Moment hierarchy for the transverse-field Ising antiferromagnet on the triangle-decorated PtS net, J = (1, 1, 1), h = 1.5

Spins 1/2 with Pauli matrices X, Y, Z sit on the infinite PtS net with an extra site joined to both ends of every bond. Its 3D cell has twelve sites (A1, A2, B1, B2, C1 to C8), and B1(0,−1,0) is B1 shifted by (0,−1,0) cells. Each cell's 24 bonds form three symmetry classes:
class 1, J₁ = 1: A1–B1, A1–B1(0,−1,0), A1–B2(0,0,1), A1–B2(0,−1,1), A2–B1, A2–B1(−1,0,0), A2–B2, A2–B2(−1,0,0) (original bonds, making a connected net)
class 2, J₂ = 1: A1–C2(0,−1,1), A1–C4, A1–C6, A1–C7, A2–C1, A2–C3, A2–C5(−1,0,0), A2–C8 (making four-arm stars)
class 3, J₃ = 1: B1–C1, B1–C3(1,0,0), B1–C6(0,1,0), B1–C7, B2–C2, B2–C4(0,0,−1), B2–C5, B2–C8 (making four-arm stars)
H = Σ J ZᵢZⱼ − h Σ Xᵢ counts each bond once, with h = 1.5. Bound the ground-state energy per site, e.

Bounds and proved ranges are rounded outwards (lower ends down, upper ends up). Gaps and percentages come from the printed numbers.

Let z₁, z₂, z₃ be the means of ⟨ZZ⟩ over each class and x(A), x(B), x(C) those of ⟨X⟩ over each letter's sites. Then e = (2/3)z₁ + (2/3)z₂ + (2/3)z₃ − 0.25 x(A) − 0.25 x(B) − x(C). Squares give a first bound. Products are symmetrized, so that anticommuting strings cancel, and a string outside H is bounded by ±1.
Call A1 site 0 and B1, B1(0,−1,0), B2(0,0,1), B2(0,−1,1), C4, C6, C7, C2(0,−1,1) sites 1 to 8, with T₁ = Z₀Z₁+Z₀Z₂+Z₀Z₃+Z₀Z₄, T₂ = Z₀Z₅+Z₀Z₆+Z₀Z₇+Z₀Z₈ and T₃ = X₀. For V = −1.16 − 0.15 T₁ + T₃,
  0 ≤ V² = 1.3456 + 0.348 T₁ − 2.32 T₃ + 0.0225 T₁² − 0.3 T₁T₃ + T₃².
On average T₁ = 4z₁, T₃ = x(A), T₁² ≤ 16, T₁T₃ = 0 and T₃² = 1, so 1.392 z₁ − 2.32 x(A) ≥ −2.7056.
Call B1 site 0 and A1, A2, A1(0,1,0), A2(1,0,0), C1, C7, C3(1,0,0), C6(0,1,0) sites 1 to 8, with T₁ = Z₀Z₁+Z₀Z₂+Z₀Z₃+Z₀Z₄, T₂ = Z₀Z₅+Z₀Z₆+Z₀Z₇+Z₀Z₈ and T₃ = X₀. For V = −1.16 − 0.15 T₁ + T₃,
  0 ≤ V² = 1.3456 + 0.348 T₁ − 2.32 T₃ + 0.0225 T₁² − 0.3 T₁T₃ + T₃².
On average T₁ = 4z₁, T₃ = x(B), T₁² ≤ 16, T₁T₃ = 0 and T₃² = 1, so 1.392 z₁ − 2.32 x(B) ≥ −2.7056.
Call C1 site 0 and A2, B1 sites 1 to 2, with T₁ = Z₀Z₁, T₂ = Z₀Z₂ and T₃ = X₀. For V = −1.2 − 0.67 T₁ − 0.67 T₂ + T₃,
  0 ≤ V² = 1.44 + 1.608 T₁ + 1.608 T₂ − 2.4 T₃ + 0.4489 T₁² + 0.8978 T₁T₂ − 1.34 T₁T₃ + 0.4489 T₂² − 1.34 T₂T₃ + T₃².
On average T₁ = z₂, T₂ = z₃, T₃ = x(C), T₁² = 1, T₁T₂ = z₁, T₁T₃ = 0, T₂² = 1, T₂T₃ = 0 and T₃² = 1, so 0.8978 z₁ + 1.608 z₂ + 1.608 z₃ − 2.4 x(C) ≥ −3.3378.
Multiplying by 0.1038, 0.1078 and 0.4146 and adding gives e ≥ −1.95636 + R, with the remainder R = −0.00011 z₁ − 0.00002 z₂ − 0.00002 z₃ − 0.00919 x(A) + 0.0001 x(B) − 0.00496 x(C) (rounded away from zero). Since z₁ ≤ 1, z₂ ≤ 1, z₃ ≤ 1, x(A) ≤ 1, x(B) ≥ −1 and x(C) ≤ 1, R ≥ −0.0144. So e ≥ −1.9708.

Any state bounds e from above. These repeat a unit along the given cell vectors, perhaps with commuting or disjoint gates on top, so that interval arithmetic can evaluate them on the infinite lattice.
optimized unit | repeated by | e ≤
twelve unentangled spins | (1,0,0) (0,1,0) (0,0,1) | −1.7604
twelve spins with 24 commuting gates exp(−iθSᶻSᶻ), one a bond, in local axes | (1,0,0) (0,1,0) (0,0,1) | −1.7831
one 16-site and one 8-site cluster | (1,0,0) (0,1,1) (0,1,−1) | −1.7779
one 14-site and one 10-site cluster joined by five 4-site gates | (1,0,0) (0,2,0) (0,0,1) | −1.7895

The matrix ⟨P†Q⟩ over any list of operators is positive semidefinite in every state. A ground state averaged over symmetries keeps its energy, so entries can be equated under translations and 16 point operations, and many vanish or coincide by spin symmetries and time reversal. Optimizing over the remaining entries, or moments, is a semidefinite program, whose dual certificate is verified in interval arithmetic. Lists are centred on A1, B1 and C1, with 1 included, and reach is the sum of an operator's sites' distances from the centre, in bonds. For example, with A1, B1, C4, B1(0,−1,0) as sites 0 to 3, the matrix's real part includes
P \ Q | Z₀ | Z₁ | Z₂ | Z₃ | iY₀
Z₀ | 1 | z₁ | z₂ | z₁ | x(A)
Z₁ | z₁ | 1 | ⟨Z₁Z₂⟩ | ⟨Z₁Z₃⟩ | 0
Z₂ | z₂ | ⟨Z₁Z₂⟩ | 1 | ⟨Z₂Z₃⟩ | 0
Z₃ | z₁ | ⟨Z₁Z₃⟩ | ⟨Z₂Z₃⟩ | 1 | 0
iY₀ | x(A) | 0 | 0 | 0 | 1

rung | operators added (how many at each centre) | moments | e ≥ | relative gap to −1.7895 | seconds
1 | X, Y, Z to reach 1 (27+27+9); H's own bond strings to reach 1 (8+8+2) | 80 | −1.8559 | 3.7% | <0.1
2 | X, Y, Z to reach 2 (93+93+45); H's own bond strings to reach 2 (12+12+3) | 387 | −1.8400 | 2.8% | 0.1
3 | other Pauli strings on bonds to reach 2 (96+96+24) | 1146 | −1.8013 | 0.66% | 0.6
4 | X, Y, Z to reach 3 (249+249+138); H's own bond strings to reach 5 (104+104+56) | 4148 | −1.7987 | 0.51% | 13

Starting from rung 3's −1.8013, each group of operators is either dropped or extended by one shell, and the extensions' gains were used to choose rung 4:
operators | e ≥ if dropped | next reach (how many) | moments | e ≥ if extended
X, Y, Z | −1.8163 | 3 (249+249+138) | 2640 | −1.7988
H's own bond strings | −1.8042 | 3 (36+36+15) | 1477 | −1.8013
other Pauli strings on bonds | −1.8400 | not run | – | –
Dropping other Pauli strings on bonds costs most, 0.0387 or 328% of that rung's gap. Of the extensions that were run, that of X, Y, Z gains most, 0.0025 or 21% of that rung's gap.

Rung 4 raises the −1.9708 worked out above to −1.7987, with a separate certificate that isn't printed. So −1.7987 ≤ e ≤ −1.7895, which is 0.0291 to 0.0383 below the unentangled state's −1.7604. Minimizing and maximizing a mean under rung 3 and e ≤ −1.7895 bounds it too.
symmetry-averaged mean | rung 4, uncertified | best trial state | proved range
z₁ | −0.660 | −0.696 | −0.832 to −0.423
z₂ | −0.085 | −0.069 | −0.237 to 0.066
z₃ | −0.085 | −0.069 | not run
x(A) | 0.539 | 0.503 | not run
x(B) | 0.540 | 0.503 | not run
x(C) | 0.975 | 0.983 | 0.933 to 0.996
ZZ on A1–C2(0,0,1) (2 steps) | 0.012 | not run | −0.158 to 0.178
ZZ on A1–C1 (2 steps) | 0.017 | not run | −0.140 to 0.164
ZZ on A1–C3 (3 steps) | −0.002 | not run | −0.176 to 0.180
ZZ on A1–B1(1,0,0) (3 steps) | −0.618 | not run | not run
ZZ on A1–A1(1,0,0) (4 steps) | 0.622 | not run | not run

At other values of h, rung 3 and a state with commuting gates, its repeating unit and angles chosen afresh for each row, give these bounds, beside some of the rung's uncertified means:
h | e ≥ | e ≤ | relative gap | x(A) | x(B) | x(C) | ZZ on A1–C2(0,0,1)
0 | −0.6667 | −0.6666 | 0.015% | 0.00 | 0.00 | 0.00 | 0.10
0.5 | −1.0191 | −1.0134 | 0.56% | 0.24 | 0.24 | 0.98 | 0.001
1 | −1.3975 | −1.3858 | 0.84% | 0.39 | 0.39 | 0.98 | 0.003
2 | −2.2302 | −2.2060 | 1.1% | 0.70 | 0.70 | 0.97 | 0.01
2.5 | −2.6821 | −2.6564 | 0.97% | 0.82 | 0.82 | 0.98 | 0.01
3.5 | −3.6300 | −3.6192 | 0.30% | 0.92 | 0.92 | 0.98 | 0.01